Two electrons on a sphere around a magnetic monopole, between two solvable couplings

Two electrons on a sphere that is pierced evenly by two flux quanta have H = ½(π₁² + π₂²) + V, with V = 2/r along the chord r, for unit radius. For a radius of 2 bohr the energy is E/4 hartree. The π are kinetic momenta, every Landau level is kept, and there is no Zeeman term. E is the lowest level with total angular momentum 0, whose states are spatially symmetric.

Bounds are rounded outwards (lower ones down, upper ones up), and λ's fraction of the way between the solvable couplings is rounded down; a tiny safety margin can shift even round values. Relative errors come from the printed numbers.

Write the state as f(r) times the free state in the lowest Landau level. On f, H = 1 + K + V, and means ⟨…⟩ have the weight r⁵ on [0, 2]. Here Krᵏ = ¼k(k + 6) rᵏ − k(k + 4) rᵏ⁻². With V = λ/r and ε = E − 1, f = Σcₖrᵏ needs k(k + 4)cₖ = λcₖ₋₁ + [¼(k − 2)(k + 4) − ε]cₖ₋₂, with c₀ = 1.

At λ = 0, f = 1 has ε = 0.

To end at degree 1 the series needs ε = 7/4, and then c₁ = (1/5)λ and c₂ = −7/48 + (1/60)λ². The largest zero of c₂, λ² = 35/4, λ ≈ 2.95804, gives the nodeless ground state f ≈ 1 + 0.5916r.

ε(λ) is concave, being a minimum of linear functions, and λ = 2 lies at least 0.67612 of the way from 0 to 2.95804, so ε ≥ 0.67612 × 7/4 ≥ 1.1832. The two exact states, used as trial states, give the tangents 2 × 0.60000 ≤ 1.2001 and 7/4 − 0.95804 × 0.58435 ≤ 1.1902, whose slopes are their means of 1/r.

At λ = 2 itself, take ε = 0.8, the best from a scan, and stop at degree 1, working with exact coefficients and rounding only for display:
f ≈ 1 + 0.4r
(K + V − 0.8)f ≈ 0.3800r.
Both are positive, so Barta gives ε ≥ 0.8.

⟨Krᵏ⟩ = 0 and ⟨r⟩ = 12/7 give ⟨r²⟩ = 3. So Barta's unrounded f has ⟨f²⟩ ≈ 2.8514, mean 0.8 + 0.3883768 and variance 0.001087. The second level is 4 at λ = 0, and it rises with λ, so Temple subtracts 0.001087/(4 − 1.1883768).

Against the estimate ε ≈ 1.18812782 from 14 powers:
method | ε | relative error
chord | ≥ 1.1832 | 0.41%
series of degree 1 | ≥ 0.8 | 33%
Temple | ≥ 1.18799 | 0.012%
better tangent | ≤ 1.1902 | 0.17%
mean of Barta's f | ≤ 1.18838 | 0.021%
Hence 2.18799 ≤ E ≤ 2.18838.